Lower bounds from spin-reflection positivity for an acyclic C₁₁H₁₃ radical in the Pariser–Parr–Pople model

The molecule is C₁₁H₁₃, with the SMILES [CH2]C(=C)C(C=C)=C(C=C)C=C. Its 11 carbons, numbered in that order, have one π orbital each, and the 10 bonds are 1–2–3, 4–5–6, 7–8–9, 10–11, 2–4, 4–7 and 7–10. The Hamiltonian is H = −t Σ hᵢⱼ + U Σ nᵢ↑nᵢ↓ + Σ Vᵢⱼ(nᵢ − 1)(nⱼ − 1), where hᵢⱼ = Σσ (c†ᵢσ cⱼσ + h.c.) hops along a bond. Here t = 2.4 eV and U = 11.26 eV. The geometry is idealized as flat, with bonds of 1.4 Å and 120° angles; 1–2–4–5, 7–4–5–6, 2–4–7–8, 4–7–8–9 and 4–7–10–11 are trans. The last sum has each pair of atoms once. At r Å apart, Vᵢⱼ is Ohno's form U/√(1 + (Ur/14.4)²) rounded to 0.01 eV, which at the shortest distances gives 7.59 eV at 1.40 Å, 5.25 eV at 2.425 Å and 4.68 eV at 2.80 Å.

E(M) is the lowest energy of this finite lattice model with 11 π electrons and Sᶻ = M, that is, with total spin at least M. We certify these energies and the spin gap.

Bounds are rounded outwards (lower ones down, upper ones up), unless marked ≈. Differences and percentages come from the printed numbers.

Atoms 1, 3, 4, 6, 8 and 10 form one sublattice, against five in the other, and we start from half the difference, M = 1/2. Exchange particles and holes for the down spins, with a sign on one sublattice. A state becomes a 462×462 matrix W, indexed by the occupations a of six up electrons and b of six down holes. H acts as L(W) = TW + WT + D∘W, where T is the spinless hopping, ∘ multiplies entries, and D(a, b) = ½Σᵢⱼ Vᵢⱼ(aᵢ − bᵢ)(aⱼ − bⱼ) with Vᵢᵢ = 11.26 eV. Moving one electron from atom 1 to 2 costs D = 11.26 − 7.59 = 3.67 eV. The matrix V has no eigenvalue below 1.72 eV, so the cross term −a·Vb is minus a Gram matrix.

Replacing a Hermitian W by |W| can't raise that term and changes no other, so some lowest state has W₀ ⪰ 0 (Lieb). If W ≻ 0 and L(W) ⪰ eW, then E(1/2) tr(W₀W) = tr(W₀L(W)) ≥ e tr(W₀W). This matrix form of Barta's bound needs only 462×462 factorizations for 213,444 amplitudes. The Hückel levels are ±5.342, ±3.844, ±2.804, ±2.400, ±0.815 and 0 eV. W = 1 has L(W) = 2T, so the lowest six give e ≈ 2×(−15.205) = −30.410 eV. The best determinant found gives −19.98038 eV and a converged Lanczos vector −21.45640 eV. Errors below are measured from the latter, as shares of the correlation energy between the two, 1.47602 eV.

The matrix exp(−βT) is a projected spin-density-wave state, and multiplying its entries by exp(−gD), a Jastrow factor, keeps it positive (β and g are in 1/eV). With tr W² = 1 and δ = 10⁻⁷ added to the diagonal, the largest e and the Rayleigh quotient bracket E(1/2) (a dash is below −100):

β | g = 0 | g = 0.02 | g = 0.05 | g = 0.07 | g = 0.1
0.3 | [−29.6, −19.1] | [−23.7, −18.8] | [−23.3, −18.3] | [−23.6, −17.8] | [−24.1, −16.9]
0.5 | [–, −20.2] | [−65, −20.4] | [−24.6, −20.51] | [−22.37, −20.3] | [−23.0, −19.9]
0.7 | [–, −20.0] | [–, −20.53] | [−39, −20.92] | [−25.2, −21.00] | [−23.0, −20.86]
1.5 | [–, −19.4] | [–, −20.1] | [−64, −20.84] | [−45, −21.11] | [−34, −21.24]
3 | [–, −19.2] | [–, −19.9] | [–, −20.71] | [–, −21.02] | [–, −21.21]
10 | [–, −19.1] | [–, −19.9] | [–, −20.67] | [–, −20.99] | [–, −21.18]

The best lower bound here, at β = 0.5 and g = 0.07, errs by 62%, and the best upper bound, at β = 1.5 and g = 0.1, by 15%. The latter state's own lower bound is worse than that of W = 1. Lanczos vectors grown from W = 1 needn't be positive, so δ is tuned for their lower bounds.

steps | least eigenvalue of W | δ | E(1/2) ≥ | error | E(1/2) ≤ | error
4 | −0.04 | 0.1 | −25.36 | 264% | −17.466 | 270%
8 | −0.01 | 0.1 | −22.87 | 96% | −20.932 | 36%
12 | −0.008 | 0.1 | −25.28 | 259% | −21.337 | 8.1%
16 | −0.005 | 0.1 | −25.33 | 262% | −21.436 | 1.4%
24 | −2×10⁻⁴ | 0.001 | −22.00 | 37% | −21.45587 | 0.036%
32 | −7×10⁻⁵ | 0.001 | −22.54 | 73% | −21.45638 | 0.0014%

After 105 Lanczos steps, W's eigenvalues begin 0.892, 0.275, 0.184, 0.161 and 0.143, and four of the 462 are below 10⁻⁷. With δ = 10⁻⁹ it proves −21.45641 ≤ E(1/2) ≤ −21.45640 eV, in 3.5 s. Other sectors go the same way.

M | size of W | free electrons | E(M) ≥ | E(M) ≤ | E(M) − E(M − 1)
1/2 | 462 | −30.410 | −21.4565 | −21.4564 | –
3/2 | 330 | −28.780 | −20.3366 | −20.3364 | [1.1198, 1.1201]
5/2 | 165 | −23.980 | −16.8949 | −16.8948 | [3.4415, 3.4418]
7/2 | 55 | −18.372 | −12.8233 | −12.8232 | [4.0715, 4.0717]
9/2 | 11 | −10.684 | −7.3528 | −7.3527 | [5.4704, 5.4706]
11/2 | 1 | 0.000 | 0.0000 | 0.0000 | [7.3527, 7.3528]

So the ground state is a doublet, and the lowest state of higher spin is 1.1198 to 1.1201 eV above it, against 1.630 eV for free electrons.